Charge transfer with five strictly correlated electrons on 9 sites of a triangular lattice

A finite lattice model has five electrons, at most one per site. Along two unit vectors at 60°, the sites are A (2,0), B (2,1), C (3,1), D (1,2), E (2,2), F (0,3), G (1,3), H (2,3), J (2,4):

   A
    B C
   D E
  F G H
       J

The softened Coulomb pair energy 120/√(r² + 2) is rounded to w = 69, 54, 49, 40, 36, 28 at squared distances r² = 1, 3, 4, 7, 9, 16. For 0 ≤ x ≤ 0.8 the mean occupations are ρ = A 0.6, B 0.1 + x, C 0.2 + x, D 0.4, E 1 − x, F 0.9, G 0.3, H 1 − x, J 0.5. A plan is a mixture of configurations (lists of occupied sites) with these means, and V(x) is the least mean repulsion of any plan.

The pair energies are
   B  C  D  E  F  G  H  J
A 69 54 54 49 40 40 36 28
B    69 69 69 49 54 49 36
C       54 69 40 49 54 40
D          69 69 69 54 40
E             54 69 69 49
F                69 49 40
G                   69 54
H                      69

Lower bounds. For a potential u on the sites, let c be the least of repulsion minus summed u over the 126 configurations. Averaging over a plan gives V(x) ≥ c + Σ u_i ρ_i(x), a line of slope u_B + u_C − u_E − u_H. Each u below is optimal at the stated x, and a configuration that attains c is in brackets.
1. At x = 0, u = (0, 50, 38, 79, 91, 45, 80, 76, 19) has c = 543 − 291 = 252 (ADEFH) and Σuρ = 285.2 − 79x, so V ≥ 537.2 − 79x.
2. At x = 0.8, u = (42, 94, 74, 85, 94, 42, 70, 46, 0) has c = 533 − 322 = 211 (ABCFG) and Σuρ = 282.2 + 28x, so V ≥ 493.2 + 28x.
3. Lines 1 and 2 cross at x ≈ 0.41, where u = (0, 51, 32, 61, 71, 28, 57, 51, 0) has c = 533 − 201 = 332 (ABEFH) and Σuρ = 200.2 − 39x, so V ≥ 532.2 − 39x.
4. Lines 1 and 3 cross at x ≈ 0.13, where u = (0, 50, 38, 67, 82, 34, 68, 64, 7) has c = 533 − 237 = 296 (ACDGH) and Σuρ = 239.9 − 58x, so V ≥ 535.9 − 58x.
5. Lines 2 and 3 cross at x ≈ 0.58, where u = (29, 81, 61, 76, 85, 42, 70, 50, 0) has c = 509 − 263 = 246 (ABCFH) and Σuρ = 261.9 + 7x, so V ≥ 507.9 + 7x.
6. Lines 1 and 4 cross at x ≈ 0.06, where u = (0, 50, 38, 71, 83, 37, 72, 68, 11) has c = 533 − 249 = 284 (ACDGH) and Σuρ = 252.4 − 63x, so V ≥ 536.4 − 63x.
7. Lines 3 and 4 cross at x ≈ 0.19, where u = (0, 50, 37, 66, 81, 33, 67, 62, 6) has c = 533 − 232 = 301 (ACDGH) and Σuρ = 234.6 − 56x, so V ≥ 535.6 − 56x.
8. Lines 3 and 5 cross at x ≈ 0.53, where u = (15, 67, 47, 76, 85, 42, 70, 50, 0) has c = 533 − 259 = 274 (ABEFH) and Σuρ = 249.3 − 21x, so V ≥ 523.3 − 21x.
9. Lines 3 and 8 cross at x ≈ 0.49, where u = (0, 52, 33, 61, 71, 27, 56, 51, 0) has c = 533 − 201 = 332 (ABEFH) and Σuρ = 199.3 − 37x, so V ≥ 531.3 − 37x.

Upper bounds. At both ends, and wherever the highest line changes, a plan attains it:
x = 0: 0.3 AEFGH + 0.2 AEFHJ + 0.2 CDEFH + 0.1 ADEHJ + 0.1 BEFHJ + 0.1 DEFHJ costs 0.3·544 + 0.2·483 + 0.2·581 + 0.1·517 + 0.1·533 + 0.1·562 = 537.2.
Lines 1 and 6, x = 0.8/16 = 0.05: 0.3 AEFGH + 0.15 AEFHJ + 0.15 BEFHJ + 0.15 CDEFH + 0.1 ADEHJ + 0.05 ADEFH + 0.05 CDEFJ + 0.05 CDFHJ costs 0.3·544 + 0.15·483 + 0.15·533 + 0.15·581 + 0.1·517 + 0.05·543 + 0.05·524 + 0.05·509 = 533.25.
Lines 6 and 4, x = 0.5/5 = 0.1: 0.2 AEFGH + 0.2 AEFHJ + 0.2 BEFHJ + 0.1 ACDGH + 0.1 ADEFH + 0.1 CDEFH + 0.1 CDEFJ costs 0.2·544 + 0.2·483 + 0.2·533 + 0.1·533 + 0.1·543 + 0.1·581 + 0.1·524 = 530.1.
Lines 4 and 7, x = 0.3/2 = 0.15: 0.25 BEFHJ + 0.15 ADEFH + 0.15 AEFGH + 0.15 CDEFJ + 0.1 ACDGH + 0.1 AEFHJ + 0.05 ACEFH + 0.05 ACFGH costs 0.25·533 + 0.15·543 + 0.15·544 + 0.15·524 + 0.1·533 + 0.1·483 + 0.05·514 + 0.05·500 = 527.2.
Lines 7 and 3, x = 3.4/17 = 0.2: 0.3 BEFHJ + 0.2 ACFGH + 0.2 ADEFH + 0.1 ACEFH + 0.1 ADEGJ + 0.1 CDEFJ costs 0.3·533 + 0.2·500 + 0.2·543 + 0.1·514 + 0.1·521 + 0.1·524 = 524.4.
Lines 3 and 9, x = 0.9/2 = 0.45: 0.3 ABEFH + 0.2 BCFGJ + 0.15 ACDFH + 0.15 CDEFJ + 0.1 ACDGJ + 0.05 ACEFH + 0.05 BEFHJ costs 0.3·533 + 0.2·500 + 0.15·504 + 0.15·524 + 0.1·482 + 0.05·514 + 0.05·533 = 514.65.
Lines 9 and 8, x = 8/16 = 0.5: 0.3 ABEFH + 0.2 BCFGJ + 0.1 ACDFH + 0.1 ACDGJ + 0.1 ACEFJ + 0.1 BCDFH + 0.1 CDEFJ costs 0.3·533 + 0.2·500 + 0.1·504 + 0.1·482 + 0.1·463 + 0.1·556 + 0.1·524 = 512.8.
Lines 8 and 5, x = 15.4/28 = 0.55: 0.25 BCDFH + 0.15 ABEFH + 0.15 ACEFJ + 0.15 BCFGJ + 0.1 ABEFJ + 0.1 ACDGJ + 0.05 ACDFH + 0.05 ACEFG costs 0.25·556 + 0.15·533 + 0.15·463 + 0.15·500 + 0.1·483 + 0.1·482 + 0.05·504 + 0.05·533 = 511.75.
Lines 5 and 2, x = 14.7/21 = 0.7: 0.3 ABCFH + 0.3 BCDFJ + 0.2 ACEFG + 0.1 ABEFJ + 0.1 BCDGJ costs 0.3·509 + 0.3·506 + 0.2·533 + 0.1·483 + 0.1·534 = 512.8.
x = 0.8: 0.3 ABCFG + 0.3 BCDFJ + 0.2 ABCFH + 0.1 ACDEJ + 0.1 BCEFJ costs 0.3·533 + 0.3·506 + 0.2·509 + 0.1·506 + 0.1·515 = 515.6.
Mixing neighbouring plans attains it in between, so V is exact throughout. Its greatest sag below its end-to-end chord is 10.9, and relative to that the largest gap was 105% with 2 lines, 23% with 3 or 4, 5.6% with 5 to 7 and 0.82% with 8.

At a kink two potentials are optimal, so their difference stops a combination of counts n from fluctuating:
x | slope | in every optimal plan
0.05 | −79 → −63 | n(ABC) = 1
0.1 | −63 → −58 | 4n(ABC) + 3n(E) + n(F) = 8, and also n(ABCE) = 2
0.15 | −58 → −56 | n(AB) − n(H) = 0
0.2 | −56 → −39 | 6n(B) + 5n(A) − n(J) − 5n(EG) − 6n(H) = −6
0.45 | −39 → −37 | n(BC) − n(FG) = 0
0.5 | −37 → −21 | 16n(H) + 15n(J) + n(CEG) = 17, and also n(HJ) = 1
0.55 | −21 → 7 | n(ABC) = 2
0.7 | 7 → 28 | 13n(ABC) + 9n(DE) − 4n(H) = 35, and also n(DEH) = 1
For any bias b between −21 and 7, V(x) − bx is least at x = 0.55.